Do the charges −1, −1.05 and 1.05 bind at masses 1, 1/4 and 0.1?

In the 3D continuum (ħ = 1), three particles with masses 1, 1/4 and 0.1 and charges −1, −1.05 and 1.05 have
H = p₁²/2 + 2p₂² + 5p₃² + 1.05/r₁₂ − 1.05/r₁₃ − 1.1025/r₂₃.
E is the bottom of the spectrum at zero total momentum.

Final and intermediate bounds are rounded outwards (lower ones down, upper ones up), with their coefficients rounded in the safe direction. Percentages come from the printed numbers.

1. The threshold. The atom 13 has reduced mass 1/11 and energy −441/8800 and the atom 23 has reduced mass 1/14 and energy −0.0434109375, so binding means E < −441/8800 ≈ −0.050114. Far away, particle 2 feels −0.0525/r, which guarantees some binding but not how much.

2. One exponential. Any state's mean energy bounds E from above. Put r₁₂ = x + y, r₁₃ = x + z, r₂₃ = y + z, with volume r₁₂r₁₃r₂₃ dx dy dz. For the weight exp(−αx − βy − γz), let Π = αβγ. In units of 1/Π³, the overlap (the integral of 1) is 2(α + β + γ)(αβ + αγ + βγ) − 4Π, and the integral of 1/r₁₂ is 2α²β² + (α + β + γ)Π. By parts, ψ = e^(−F) has ⟨p²⟩ = ⟨∇²F⟩/2. Between two exponentials with exponents a, b and a′, b′ at a particle, its p² gives (a + b)(a′ + b′) − (ab′ + a′b)(1 − cos θ), with θ the angle there, and the integral of 1 − cos θ₁ is 4α²(β + γ). Take ψ = exp(−r₁₂/2 − 6r₁₃).
ψ² has (α, β, γ) = (13, 1, 12), Π = 156 and overlap 2·26·181 − 4·156 = 8788. 1/r₁₂ gives 2·13² + 4056 = 4394, 1/r₁₃ gives 2·156² + 4056 = 52728 and 1/r₂₃ gives 2·12² + 4056 = 4344.
Then p₁² gives (1/2)·4394 + 6·52728 = 318565, p₂² gives (1/2)·4394 = 2197 and p₃² gives 6·52728 = 316368. The kinetic energy is (1/2)·318565 + 2·2197 + 5·316368 = 3491033/2 and the net attraction is −1.05·4394 + 1.05·52728 + 1.1025·4344 = 55539.96.
Multiplying the exponents by λ gives ⟨H⟩ ≤ 198.625λ² − 6.31997λ. At λ ≈ 0.01591, E ≤ −6.31997²/(4·198.625) ≤ −0.050273. That is 0.32% below −441/8800.

3. Two exponentials. Take ψ = φ + χ, with φ = exp(−r₁₂ − 10r₁₃ − r₂₃) and χ = exp(r₁₂ − 6r₁₃ − 10r₂₃).
φ² has (α, β, γ) = (22, 4, 22), Π = 1936 and overlap 2·48·660 − 4·1936 = 55616. 1/r₁₂ gives 2·88² + 92928 = 108416, 1/r₁₃ gives 2·484² + 92928 = 561440 and 1/r₂₃ gives 2·88² + 92928 = 108416.
Then p₁² gives 108416 + 10·561440 = 5722816, p₂² gives 108416 + 108416 = 216832 and p₃² gives 10·561440 + 108416 = 5722816. The kinetic energy is (1/2)·5722816 + 2·216832 + 5·5722816 = 31909152 and the net attraction is −1.05·108416 + 1.05·561440 + 1.1025·108416 = 595203.84.
φχ has (α, β, γ) = (16, 11, 27), Π = 4752 and overlap 2·54·905 − 4·4752 = 78732. 1/r₁₂ gives 2·176² + 256608 = 318560, 1/r₁₃ gives 2·432² + 256608 = 629856 and 1/r₂₃ gives 2·297² + 256608 = 433026. The three 1 − cos θ give 38912, 20812 and 78732.
Then p₁² gives 55·78732 + 4·38912 = 4485908, p₂² gives 18·78732 − 9·20812 = 1229868 and p₃² gives 176·78732 − 106·78732 = 5511240. The kinetic energy is (1/2)·4485908 + 2·1229868 + 5·5511240 = 32258890 and the net attraction is −1.05·318560 + 1.05·629856 + 1.1025·433026 = 804271.965.
χ² has (α, β, γ) = (10, 18, 32), Π = 5760 and overlap 2·60·1076 − 4·5760 = 106080. 1/r₁₂ gives 2·180² + 345600 = 410400, 1/r₁₃ gives 2·320² + 345600 = 550400 and 1/r₂₃ gives 2·576² + 345600 = 1009152.
Then p₁² gives −410400 + 6·550400 = 2892000, p₂² gives −410400 + 10·1009152 = 9681120 and p₃² gives 6·550400 + 10·1009152 = 13393920. The kinetic energy is (1/2)·2892000 + 2·9681120 + 5·13393920 = 87777840 and the net attraction is −1.05·410400 + 1.05·550400 + 1.1025·1009152 = 1259590.08.
Relative to φ², the other two have the weights 2·(11/27)³ ≈ 0.1352436 and (121/360)³ ≈ 0.03797070. The sums are about 70291.93 for the norm, 39604950 for the kinetic energy and 751804.0 for the attraction.
Multiplying the exponents by λ gives ⟨H⟩ ≤ 563.436λ² − 10.6954λ. At λ ≈ 0.009491, E ≤ −10.6954²/(4·563.436) ≤ −0.050756.

Result: E ≤ −0.050756. The system is bound by at least 0.050756 − 441/8800 ≥ 0.000642, or about 1.3% of the atom's binding energy. A large basis gives −0.052192 (uncertified), so the proof finds about 31% of the binding.
Step 3's state has ⟨1/r₁₂⟩ ≤ 0.0226, ⟨1/r₁₃⟩ ≈ 0.0901 and ⟨1/r₂₃⟩ ≈ 0.0277. So it stays below −441/8800 while the coefficient of 1/r₁₂ is under 1.05 + 0.000642/0.0226 ≥ 1.078.

Second case. Three particles with masses 1, 1/4 and 0.1 and charges −1, −1.1 and 1.05 have
H = p₁²/2 + 2p₂² + 5p₃² + 1.1/r₁₂ − 1.05/r₁₃ − 1.155/r₂₃.

1. The threshold. The atom 13 has reduced mass 1/11 and energy −441/8800 and the atom 23 has reduced mass 1/14 and energy −0.04764375, so binding means E < −441/8800 ≈ −0.050114. Far away, particle 2 feels −0.055/r, which guarantees some binding but not how much.

2. One exponential. Take ψ = exp(−r₁₂/2 − 13r₁₃/2).
ψ² has (α, β, γ) = (14, 1, 13), Π = 182 and overlap 2·28·209 − 4·182 = 10976. 1/r₁₂ gives 2·14² + 5096 = 5488, 1/r₁₃ gives 2·182² + 5096 = 71344 and 1/r₂₃ gives 2·13² + 5096 = 5434.
Then p₁² gives (1/2)·5488 + (13/2)·71344 = 466480, p₂² gives (1/2)·5488 = 2744 and p₃² gives (13/2)·71344 = 463736. The kinetic energy is (1/2)·466480 + 2·2744 + 5·463736 = 2557408 and the net attraction is −1.1·5488 + 1.05·71344 + 1.155·5434 = 75150.67.
Multiplying the exponents by λ gives ⟨H⟩ ≤ 233λ² − 6.84681λ. At λ ≈ 0.01469, E ≤ −6.84681²/(4·233) ≤ −0.050299. That is 0.37% below −441/8800.

3. Two exponentials. Take ψ = φ + 0.9χ, with φ = exp(−4r₁₃ − 9r₂₃) and χ = exp(−r₁₂ − 9r₁₃ − r₂₃).
φ² has (α, β, γ) = (8, 18, 26), Π = 3744 and overlap 2·52·820 − 4·3744 = 70304. 1/r₁₂ gives 2·144² + 194688 = 236160, 1/r₁₃ gives 2·208² + 194688 = 281216 and 1/r₂₃ gives 2·468² + 194688 = 632736.
Then p₁² gives 4·281216 = 1124864, p₂² gives 9·632736 = 5694624 and p₃² gives 4·281216 + 9·632736 = 6819488. The kinetic energy is (1/2)·1124864 + 2·5694624 + 5·6819488 = 46049120 and the net attraction is −1.1·236160 + 1.05·281216 + 1.155·632736 = 766310.88.
φχ has (α, β, γ) = (14, 11, 23), Π = 3542 and overlap 2·48·729 − 4·3542 = 55816. 1/r₁₂ gives 2·154² + 170016 = 217448, 1/r₁₃ gives 2·322² + 170016 = 377384 and 1/r₂₃ gives 2·253² + 170016 = 298034. The three 1 − cos θ give 26656, 17908 and 52900.
Then p₁² gives 40·55816 − 4·26656 = 2126016, p₂² gives 18·55816 − 9·17908 = 843516 and p₃² gives 130·55816 − 85·52900 = 2759580. The kinetic energy is (1/2)·2126016 + 2·843516 + 5·2759580 = 16547940 and the net attraction is −1.1·217448 + 1.05·377384 + 1.155·298034 = 501289.67.
χ² has (α, β, γ) = (20, 4, 20), Π = 1600 and overlap 2·44·560 − 4·1600 = 42880. 1/r₁₂ gives 2·80² + 70400 = 83200, 1/r₁₃ gives 2·400² + 70400 = 390400 and 1/r₂₃ gives 2·80² + 70400 = 83200.
Then p₁² gives 83200 + 9·390400 = 3596800, p₂² gives 83200 + 83200 = 166400 and p₃² gives 9·390400 + 83200 = 3596800. The kinetic energy is (1/2)·3596800 + 2·166400 + 5·3596800 = 20115200 and the net attraction is −1.1·83200 + 1.05·390400 + 1.155·83200 = 414496.
Relative to φ², the other two have the weights 1.8·(1872/1771)³ ≈ 2.125858504 and 0.81·(117/50)³ = 10.37845224. The sums are about 633989.0 for the norm, 289992300 for the kinetic energy and 6133809 for the attraction.
Multiplying the exponents by λ gives ⟨H⟩ ≤ 457.410λ² − 9.67494λ. At λ ≈ 0.01058, E ≤ −9.67494²/(4·457.410) ≤ −0.051160.

Result: E ≤ −0.051160. The system is bound by at least 0.051160 − 441/8800 ≥ 0.001046, or about 2.1% of the atom's binding energy. A large basis gives −0.053088 (uncertified), so the proof finds about 35% of the binding.
Step 3's state has ⟨1/r₁₂⟩ ≤ 0.0261, ⟨1/r₁₃⟩ ≈ 0.0857 and ⟨1/r₂₃⟩ ≈ 0.0355. So it stays below −441/8800 while the coefficient of 1/r₁₂ is under 1.1 + 0.001046/0.0261 ≥ 1.140.